Young-diagram inequalities for an SU(3) strip with four sites and one square per cell

For each n ∈ ℤ, the sites aₙ, bₙ, cₙ and dₙ have three states (colours), P swaps two sites, and

H = Σₙ [P(aₙ, bₙ) + P(cₙ, dₙ) + 2 [P(aₙ, cₙ) + P(bₙ, dₙ)] + P(cₙ, aₙ₊₁)].

Bound the ground-state energy per cell, e, in exact rationals.

Bounds and percentage ranges are rounded outwards (lower ends down, upper ends up). The gap and percentages come from the printed bounds.

Averaged over n, let x = ⟨P(aₙ, bₙ) + P(cₙ, dₙ)⟩/2, y = ⟨P(aₙ, cₙ)⟩, z = ⟨P(bₙ, dₙ)⟩ and u = ⟨P(cₙ, aₙ₊₁)⟩, so that e = 2x + 2y + 2z + u. A block here is two groups of sites, with one coupling inside each and one between them. The sum P(A) of all swaps in a group equals Σ(column − row) over the boxes of its Young diagram, which has at most three rows and is written by row lengths. The swaps across are P(A; B) = P(A ∪ B) − P(A) − P(B), and α⊗β → γ gives the diagrams of A, B and A ∪ B. A block's lowest level, averaged over its images under the lattice's symmetries, is a linear inequality on the means, and a linear program combines these.

Single bonds give x ≥ −1, y ≥ −1, z ≥ −1 and u ≥ −1, so e ≥ −2 − 2 − 2 − 1 = −7. Such blocks of three gain nothing in x, y, z and u alone.

Blocks of four sites:
- P(a₁, d₁; b₁, c₁) is least for [11]⊗[2] → [211], at −2 + 1 − 1 = −2, tied with [2]⊗[11] → [211] and [2]⊗[2] → [22], so 2x + y + z ≥ −2 (the last optimum had −4).
Then e = (2x + y + z) + y + z + u ≥ −2 − 1 − 1 − 1 = −5. An optimal point is x = 0, y = −1, z = −1, u = −1. Such blocks of five or six gain nothing in x, y, z and u alone.

Bring in the uncoupled p = ⟨P(aₙ, aₙ₊₁) + P(cₙ, cₙ₊₁)⟩/2, which must cancel in the end:
- 2P(a₁, a₂; c₁) − P(a₁, a₂) is least for [11]⊗[1] → [111], at 2(−3 + 1) − (−1) = −3, tied with [2]⊗[1] → [21], so 2y + 2u − p ≥ −3.
- P(a₁, c₂; c₁, a₂) is least for [11]⊗[2] → [211], at −2 + 1 − 1 = −2, tied with [2]⊗[11] → [211] and [2]⊗[2] → [22], so y + p ≥ −1.
- P(c₁, a₃; a₂, c₂) is least for [11]⊗[2] → [211], at −2 + 1 − 1 = −2, tied with [2]⊗[11] → [211] and [2]⊗[2] → [22], so u + p ≥ −1.
Then e = (2x + y + z) + (2/5)(2y + 2u − p) + (1/5)(y + p) + z + (1/5)(u + p) ≥ −2 − 6/5 − 1/5 − 1 − 1/5 = −23/5 = −4.6. An optimal point is x = −1/10, y = −4/5, z = −1, u = −4/5, p = −1/5.

All two-group blocks of up to six among seven consecutive sites (ordered a₁, b₁, c₁, d₁, a₂, …), with 17 unknowns, stay at −23/5. The uncoupled p was picked with hindsight, by trying subsets of the means in this program's certificate.

From above, take products of antisymmetrized blocks. A swap is −1 inside one, and between blocks its mean is the chance of equal colours. Periods of 1, 2 and 3 cells were searched.
- Single sites, repeated every cell: give colour 1 to a₁, d₁ and colour 2 to b₁, c₁. Then x = 0, y = 0, z = 0 and u = 0, so e ≤ 0.
- Pairs, repeated every two cells: antisymmetrize a₁c₁ in colours {1, 2}, b₁d₁ in colours {1, 3}, a₂c₂ in colours {1, 3} and b₂d₂ in colours {1, 2}. Then x = 1/4, y = −1, z = −1 and u = 1/4, so e ≤ −13/4 = −3.25.
- Up to three sites: nothing lower was found.

Numerically, weighted clusters of 9 sites certify e ≥ −4.150 (1 s for the best cluster tried), and a matrix-product state of bond dimension 32 certifies e ≤ −3.975 (6 s). The gap between the rational bounds −23/5 and −13/4 is 1.35, about 21% of the best upper bound's depth below the infinite-temperature energy of 7/3. By the numerical bounds, the rational lower bound's own error is 33 to 47% of that gap.

The matrix-product state has x = −0.002, y = −0.873, z = −0.974, u = −0.277 and p = 0.165 (uncertified). Its excess over −23/5, which includes its own error, is the sum of each inequality's slack times its multiplier:

inequality | slack | multiplier | product
2x + y + z ≥ −2 | 0.149 | 1 | 0.149
2y + 2u − p ≥ −3 | 0.535 | 2/5 | 0.214
y + p ≥ −1 | 0.292 | 1/5 | 0.058
z ≥ −1 | 0.026 | 1 | 0.026
u + p ≥ −1 | 0.888 | 1/5 | 0.178

These products, from the rounded means, add up to 0.625.

With coupling J on the x and u bonds, e = 2Jx + 2y + 2z + Ju. Leaving out the uncoupled pairs, the inequalities above give:

J | optimal x, y, z, u | e ≥
0 to 2 | 0, −1, −1, −1 | −4 − J
2 to 8 | −1, 1, −1, −1 | −3J